Weighted clusters for the spin-1 Heisenberg model on a modulated square lattice, J = (1, 0.6)

Spins 1 sit on an infinite square lattice with a periodic pattern of couplings. Its 2D cell has four sites (A1, A2, B, C), and B(−1,0) is B shifted by (−1,0) cells. Each cell's eight bonds form two symmetry classes:
class 1, J₁ = 1: A1–B, A1–B(−1,0), A2–B, A2–B(−1,0) (making one-dimensional strands)
class 2, J₂ = 0.6: A1–C(0,−1), A1–C(−1,−1), A2–C, A2–C(−1,0) (making one-dimensional strands)
H = Σ J Sᵢ·Sⱼ counts each bond once, with ħ = 1. Bound the ground-state energy per site, e.

Bounds are rounded outwards (lower ones down, upper ones up), and a tiny safety margin can shift even round values. Unless stated otherwise, gaps and percentages come from the printed numbers.

Let c₁, c₂ be the means of ⟨S·S⟩ over each class. Then e = c₁ + 0.6 c₂. Adding angular momenta shows 4c₁ ≥ −5 on a four-arm star (B, A1, A2, A1(1,0), A2(1,0)) and 4c₂ ≥ −5 on a four-arm star (C, A2, A1(0,1), A2(1,0), A1(1,1)). Multiplying by 0.25 and 0.15 and summing gives e ≥ −2.0000.

Any state bounds e from above. These repeat a unit along the given cell vectors, perhaps with commuting or disjoint gates on top, so that interval arithmetic can evaluate them on the infinite lattice.
optimized unit | repeated by | e ≤
four unentangled spins | (1,0) (0,1) | −1.6 + 10⁻⁶
four spins with 8 commuting gates exp(−iθSᶻSᶻ), one a bond, in local axes | (1,0) (0,1) | −1.8157
two 10-site clusters | (3,1) (2,−1) | −1.7760
two 10-site clusters joined by four 3-site and three 2-site gates | (5,0) (0,1) | −1.8355

For Anderson's cluster bound, spread one cell's total couplings, 4 for c₁ and 2.4 for c₂, over the matching terms in a cluster, to make an operator W. Averaged over its symmetry copies, ⟨W⟩ = 4e in the ground state, so e ≥ λ/4 for its lowest eigenvalue λ. The weights can be tuned, and other terms added with weights that cancel over equivalent places, since neither changes that average. These are six of 46 clusters tried with tuned weights, each the best trade-off of bound and simplicity in its size range, except V, picked as a weaker contrast:
I, a class-1 bond with two of its six neighbours: A1, B, B(−1,0), C(0,−1)
II, A1 with its four neighbours: A1, B, B(−1,0), C(0,−1), C(−1,−1)
III, a class-1 bond with five of its six neighbours: A1, B, A1(1,0), C(0,−1), A2, B(−1,0), C(−1,−1)
IV, a class-1 square with four of its eight neighbours: A1, B, A2, B(−1,0), C, C(−1,0), C(0,−1), C(−1,−1)
V, a class-2 square with four of its eight neighbours: A1, C(0,−1), A2(0,−1), C(−1,−1), B, B(−1,0), B(0,−1), B(−1,−1)
VI, a class-1 square with six of its eight neighbours: A1, B, A2, B(−1,0), A1(−1,0), A2(−1,0), C(−1,0), C(−1,−1), C, C(0,−1)

The table has certified lower bounds on e, with the number of free weights in brackets. The gap is from a row's best bound to the best trial state's energy, relative to that energy's magnitude, 1.8355.
cluster | sites | bonds by class | equal weights | tuned weights | added pair terms | added four-site terms | gap | seconds
I | 4 | 2+1 | −2.1372 | −2.1372 (1) | −2.1372 (2) | none free | 16% | <0.1
II | 5 | 2+2 | −2.0243 | none free | none free | none free | 10% | <0.1
III | 7 | 5+3 | −2.1061 | −2.0106 (6) | −2.0081 (18) | −2.0081 (39) | 9.4% | 0.9
IV | 8 | 4+4 | −1.9888 | none free | none free | none free | 8.4% | <0.1
V | 8 | 4+4 | −2.0149 | none free | none free | none free | 9.8% | <0.1
VI | 10 | 6+6 | −2.0046 | −1.9628 (4) | −1.9455 (20) | not run | 6.0% | 24
On VI, tuned weights close 25% of the gap from −2.0046 and added pair terms 10%. The 7 sites of III beat the 8 of V by 0.0068.

Number the sites of VI from 1 to 10. Each row's terms share its weight evenly.
for | terms | equal weight | mean in a ground state of that W | tuned weight
c₁ | 1–2, 2–3 | 4/3 | −1.331 | 1.2
c₁ | 1–4, 3–4 | 4/3 | −1.127 | 1.9
c₁ | 4–5, 4–6 | 4/3 | −1.257 | 0.9
c₂ | 1–8, 3–7 | 0.8 | −1.150 | 1.2
c₂ | 1–10, 3–9 | 0.8 | −1.186 | 1.1
c₂ | 5–8, 6–7 | 0.8 | −1.494 | 0.1
Equal weights let c₂ be −1.494 on 5–8 but −1.150 on the equivalent 1–8. Tuning gives these two terms the weights 0.050 and 0.60, and both means become −1.241 in a mixture of the tuned W's lowest states. For total Sᶻ = 0, 1, 2, 3, 4, W's lowest levels are −7.8534, −7.8534, −7.8534, −7.6337, −7.3085, and no other sector goes below the least of them. With these rounded weights, interval Cholesky factorization proves W ≥ −7.8534, so e ≥ −1.9634. The table's −1.9628 comes from a separate certificate, with the weights tuned to seven decimals.

That optimum still tells apart operators that the lattice makes equivalent. Added terms equalize the sets (a), (b) and (c) in turn, each the best of up to four tried, using three of the 16 further free weights.
set | added terms | mean just before its turn | weight
(a) | S·S on 1–3 | 0.873 | −0.34
(a) | S·S on 5–6 | 0.989 | 0.34
(b) | S·S on 2–7, 2–8 | 0.970 | 0.57
(b) | S·S on 4–9, 4–10 | 0.926 | −0.57
(c) | S·S on 7–8 | 0.883 | −0.28
(c) | S·S on 9–10 | 0.955 | 0.28
The six earlier weights are now 0.97, 1.95, 1.08, 1.24, 1.01, 0.15. With this rounding, W ≥ −7.7997, so e ≥ −1.9500, a gain of 0.0134. With unrounded weights, the three steps bring 54%, 24% and 22% of the gain. The table's −1.9455 comes from a separate certificate, with all 20 free weights tuned to seven decimals.

The best lower bound is the table's entry for VI with added pair terms, whose certificate isn't printed. So −1.9455 ≤ e ≤ −1.8355, which is 0.2355 to 0.3455 below the unentangled state's −1.6. Quantum Monte Carlo on 880 sites at temperature 1/20 gives an uncertified −1.8671 ± 0.0004, 71% of the way from the lower bound to the upper.
uncertified mean | optimum of cluster VI | best trial state | difference × coefficient in e
c₁ | −1.2052 | −1.1874 | 0.0178
c₂ | −1.2337 | −1.0803 | 0.0920
The last column adds up to 0.1098, which differs from cluster VI's gap of 0.1100 owing to rounding.

Reusing cluster IV, without added terms, at other values of J₂ gives these bounds, beside its uncertified means:
J₂ | e ≥ | c₁ | c₂
0 | −1.5001 | −1.50 | 0.00
0.2 | −1.5883 | −1.44 | −0.76
0.4 | −1.7710 | −1.36 | −1.02
0.8 | −2.2256 | −1.25 | −1.22
1 | −2.4747 | −1.20 | −1.27
1.4 | −2.9974 | −1.13 | −1.34
Used as a trial state at another J₂, the original ground state has energy e + (c₂)(J₂ − 0.6), which can't be below that row's bound. Since e ≤ −1.8355, J₂ = 1.4 gives c₂ ≥ (−2.9974 + 1.8355)/0.8 ≥ −1.453 and J₂ = 0.2 gives c₂ ≤ (−1.5883 + 1.8355)/(−0.4) ≤ −0.618.